Magnetization curves of an Ising model on the Shastry–Sutherland lattice, with J₁, J₂, J₃ and J₄

The infinite Shastry–Sutherland lattice has sites (1,−2), (−2,−1), (2,1), (−1,2), repeated with periods (6,0) and (0,6), with metric R² = x² + y². Each site has a spin σ = ±1, and H = Σ J σᵢσⱼ, counting each pair once, with couplings labelled by symmetry class.

class | R² | example | pairs per site
1 | 8 | (4,−1) to (2,1) | 1/2
2 | 10 | (2,1) to (−1,2) | 2
3 | 20 | (−2,−1) to (2,1) | 1
4 | 32 | (1,−2) to (5,2) | 1/2

Bound the least energy per site E₀ at each magnetization M from 0 to 1, for (J₁, J₂, J₃, J₄) = (8, 1, −3, 1), (−10, 7, 2, 2), (10, 10, 3, −3) and (5, 1, 1, −1).

With spatial averages M = ⟨σ⟩ and C = ⟨σᵢσⱼ⟩, the energy per site is E = (1/2)J₁C₁ + 2J₂C₂ + J₃C₃ + (1/2)J₄C₄. An inequality that holds in every state of a small cluster can be averaged over all the cluster's symmetry images. That makes it a linear constraint on these moments in any configuration, periodic or not. Below, a, b, c, … are the values on a cluster's sites, in order, and brackets give the classes of their pairs. Coexisting domains of two structures attain the chord between their points (M, E). Kanamori's method proves a chord to be E₀ by writing E minus the chord as a sum of nonnegative terms.

For (8, 1, −3, 1), E = 4C₁ + 2C₂ − 3C₃ + (1/2)C₄. A search of periodic cells suggests these structures, with moments (M, C₁, C₂, C₃, C₄):
I: σ = −1 only where 3x − y ≡ 1, 11 mod 12 (8-site cell); (0, −1, 0, 1, −1); E = −15/2
II: σ = −1 only where x − y ≡ 1, 11 mod 12 (8-site cell); (1/2, 0, 0, 1, 0); E = −3
III: σ = +1 everywhere; (1, 1, 1, 1, 1); E = 7/2

On the pair a (4,−1), b (2,1) [in class 1], L₁ = ⟨(1−a)(1−b)⟩ = 1 − 2M + C₁ ≥ 0.
On the rhombus a (1,−2), b (4,−1), c (2,1), d (5,2) [bc in class 1; ab, ac, bd, cd in 2; ad in 4], ⟨(a+b+c+d−1)²⟩ = 5 − 8M + 2C₁ + 8C₂ + 2C₄ ≥ 1, as the sum is odd, so L₂ = 2 − 4M + C₁ + 4C₂ + C₄ ≥ 0.
Chord I–II is exact, as E − (9M − 15/2) = (7/2)L₁ + (1/2)L₂ + 3(1 − C₃) ≥ 0.
On (1,−2), (5,2) [in class 4], L₃ = ⟨(1−a)(1−b)⟩ = 1 − 2M + C₄ ≥ 0.
On (2,1), (−1,2) [in class 2], L₄ = ⟨(1−a)(1−b)⟩ = 1 − 2M + C₂ ≥ 0.
Chord II–III is exact, as E − (13M − 19/2) = 4L₁ + (1/2)L₃ + 2L₄ + 3(1 − C₃) ≥ 0.

So in a field, with energy E − hM, M = 0 for 0 < h < 9, M = 1/2 for 9 < h < 13 and M = 1 for h > 13. A linear program at fixed M also bounds E₀, starting from the range that the one-site moment leaves each term alone (Fréchet's inequalities). The table gives its bound at the M of I and II as larger clusters are admitted, and the worst gap there, relative to the 15/2 by which I beats a random arrangement with the same M, which has E = 0.

M | 0 | 1/2 | gap
each term alone (Fréchet) | −19/2 | −3 | 27%
plus L on ≤ 4 sites | −15/2 | −3 | 0

For (−10, 7, 2, 2), E = −5C₁ + 14C₂ + 2C₃ + C₄. The candidates are:
IV: σ = −1 only where x ≡ 0 mod 2 (4-site cell); (0, 1, −1, 1, 1); E = −16
V: σ = −1 only where y ≡ 1, 8 mod 9 (12-site cell); (1/3, 1, −1/3, 1/3, −1/3); E = −28/3
VI: σ = −1 only at (−7,−4), (−5,−2), (4,−1), (2,1), (10,5), (8,7), (−1,8), (1,10), with periods (18,0), (0,18) (36-site cell); (5/9, 1, 1/9, 1/9, 1/9); E = −28/9
III: M = 1, E = 12

On the square a (1,−2), b (−2,−1), c (2,1), d (−1,2) [ab, ac, bd, cd in 2; ad, bc in 3], ⟨(a+b+c+d−1)²⟩ = 5 − 8M + 8C₂ + 4C₃ ≥ 1, so L₅ = 1 − 2M + 2C₂ + C₃ ≥ 0.
Chord IV–V is exact, as E − (20M − 16) = L₂ + 6L₄ + 2L₅ + 6(1 − C₁) ≥ 0.
On a (1,−2), b (−2,−1), c (2,1), d (−1,2), e (5,2), f (1,4), g (−2,5), add these lines, whose means follow the arrows:
  −2(e + g) − 4(a + b + c + d) → −20M
  −2df → −2C₁
  2(ab + ac + bd + cd) + ce + dg → 10C₂
  3ad + 2bc + ef → 6C₃
  2ae + cg → 3C₄
  bg − af → 0, in a further class 6, with R² = 36
  be − eg → 0, in a further class 7, with R² = 58
Over 2⁷ states the least sum is −11, so L₆ = 11 − 20M − 2C₁ + 10C₂ + 6C₃ + 3C₄ ≥ 0.
Chord V–VI is exact, as E − (28M − 56/3) = (32/3)L₄ + (1/3)L₆ + (13/3)(1 − C₁) ≥ 0.
On (−2,−1), (2,1) [in class 3], L₇ = ⟨(1−a)(1−b)⟩ = 1 − 2M + C₃ ≥ 0.
Chord VI–III is exact, as E − (34M − 22) = L₃ + 14L₄ + 2L₇ + 5(1 − C₁) ≥ 0.
So M = 0 for 0 < h < 20, M = 1/3 for 20 < h < 28, M = 5/9 for 28 < h < 34 and M = 1 for h > 34. At M = 0 the linear program's bound, with Fréchet's inequalities always kept, drops from −16 to −18 without L₂ and −56/3 without L₅. No other single L matters there.

For (10, 10, 3, −3), E = 5C₁ + 20C₂ + 3C₃ − (3/2)C₄. The candidates are:
IV: M = 0, E = −27/2
VII: σ = −1 only where y ≡ 1, 5 mod 9 (12-site cell); (1/3, −1/3, −1/3, 1/3, 1); E = −53/6
VIII: σ = −1 only at (4,−7), (−1,−4), (7,−2), (2,1), (−7,2), (−2,5), (8,7), (−5,10), with periods (18,0), (0,18) (36-site cell); (5/9, 1/9, 1/9, 1/9, 1); E = 29/18
III: M = 1, E = 53/2

On (2,1), (−1,2), (1,4) [bc in 1; ab, ac in 2], (a+b+c)² ≥ 1 gives L₈ = 1 + C₁ + 2C₂ ≥ 0.
Chord IV–VII is exact, as E − (14M − 27/2) = 4L₄ + 3L₅ + 5L₈ + (3/2)(1 − C₄) ≥ 0.
On a (1,−2), b (−2,−1), c (4,−1), d (2,1), e (−1,2), f (5,2), g (1,4), add:
  −2(c + g) − 4(a + b + d + e) → −20M
  2eg + cd → 3C₁
  2(ab + ad + be + de) + ac + dg → 10C₂
  2(ae + bd + fg) → 6C₃
  −2af → −2C₄
  bg − cg → 0, in a further class 5, with R² = 34
  bc − ag → 0, in class 6
Over 2⁷ states the least sum is −11, so L₉ = 11 − 20M + 3C₁ + 10C₂ + 6C₃ − 2C₄ ≥ 0.
Chord VII–VIII is exact, as E − (47M − 49/2) = (7/2)L₁ + 15L₄ + (1/2)L₉ + (1/2)(1 − C₄) ≥ 0.
Chord VIII–III is exact, as E − (56M − 59/2) = 5L₁ + 20L₄ + 3L₇ + (3/2)(1 − C₄) ≥ 0.
So M = 0 for 0 < h < 14, M = 1/3 for 14 < h < 47, M = 5/9 for 47 < h < 56 and M = 1 for h > 56. At M = 0 the linear program's bound drops from −27/2 to −35/2 without L₅ and −33/2 without L₈. No other single L matters there.

For (5, 1, 1, −1), E = (5/2)C₁ + 2C₂ + C₃ − (1/2)C₄. The candidates are:
IX: σ = −1 only where x ≡ 1 mod 3 (4-site cell); (0, −1, 0, −1, −1); E = −3
X: σ = −1 only at (4,−7), (10,−7), (1,−2), (7,−2), (−8,−1), (10,−1), (−16,1), (2,1), (14,1), (−13,2), (−7,2), (−1,2), (5,2), (11,2), (19,4), (−2,5), (−10,7), (2,7), (−5,10), (1,10), with periods (6,12), (24,−18) (44-site cell); (1/11, −9/11, −1/11, −1/11, 1); E = −31/11
XI: σ = −1 only at (1,−8), (7,−8), (−2,−7), (−7,−4), (5,−4), (1,−2), (10,−1), (−4,1), (2,1), (−7,2), (5,2), (13,4), (−2,5), (2,7), (8,7), (−2,11), with periods (18,−6), (6,18) (40-site cell); (1/5, −3/5, −1/5, 0, 1); E = −12/5
VII: M = 1/3, E = −5/3
VIII: M = 5/9, E = 1/9
III: M = 1, E = 5

On a (1,−2), b (5,2), c (1,4), d (−1,2) [cd in 1; bc, da in 3; ab in 4], one of a = b, b ≠ c, c ≠ d, d ≠ a must fail. Their failure rates obey (1 − C₄)/2 + 2(1 + C₃)/2 + (1 + C₁)/2 ≥ 1, or L₁₀ = 2 + C₁ + 2C₃ − C₄ ≥ 0.
Chord IX–X is exact, as E − (2M − 3) = L₁ + L₈ + (1/2)L₁₀ ≥ 0.
On a (1,−2), b (−2,−1), c (−4,1), d (2,1), e (−1,2), f (5,2), g (1,4), k (−2,5), l (4,5), m (2,7), add:
  −(a + f) − 2(b + c + d + e + g + l + m) → −16M
  5(bc + lm) + 2eg → 12C₁
  2(ab + be + ce + de + dg + fl + gl + gm) + ad + df → 18C₂
  2(ae + bd + ck + dl + fg + km) → 12C₃
  −2af − 4dk → −6C₄
  2(ac + fm) − (bg + cg + el + em) → 0, in class 5
Over 2¹⁰ states the least sum is −20, so L₁₁ = 10 − 8M + 6C₁ + 9C₂ + 6C₃ − 3C₄ ≥ 0.
Chord X–XI is exact, as E − ((23/6)M − 19/6) = (5/4)L₁ + (1/4)L₈ + (1/6)L₁₁ ≥ 0.
On a (1,−2), b (2,1), c (−1,2), d (5,2), e (1,4), add:
  −(a + d) − 2(b + c + e) → −8M
  2ce → 2C₁
  2(bc + be) + ab + bd → 6C₂
  2(ac + de) → 4C₃
  −2ad → −2C₄
Over 2⁵ states the least sum is −6, so L₁₂ = 3 − 4M + C₁ + 3C₂ + 2C₃ − C₄ ≥ 0.
Chord XI–VII is exact, as E − ((11/2)M − 7/2) = (7/4)L₁ + (1/4)L₈ + (1/2)L₁₂ ≥ 0.
Chord VII–VIII is exact, as E − (8M − 13/3) = 2L₁ + (1/3)L₄ + (1/6)L₉ + (1/6)(1 − C₄) ≥ 0.
Chord VIII–III is exact, as E − (11M − 6) = (5/2)L₁ + 2L₄ + L₇ + (1/2)(1 − C₄) ≥ 0.
So M = 0 for 0 < h < 2, M = 1/11 for 2 < h < 23/6, M = 1/5 for 23/6 < h < 11/2, M = 1/3 for 11/2 < h < 8, M = 5/9 for 8 < h < 11 and M = 1 for h > 11. At M = 0 the linear program's bound drops from −3 to −41/12 without L₈ and −19/6 without L₁₀. No other single L matters there.

The searches whose results were kept took 0.7 s.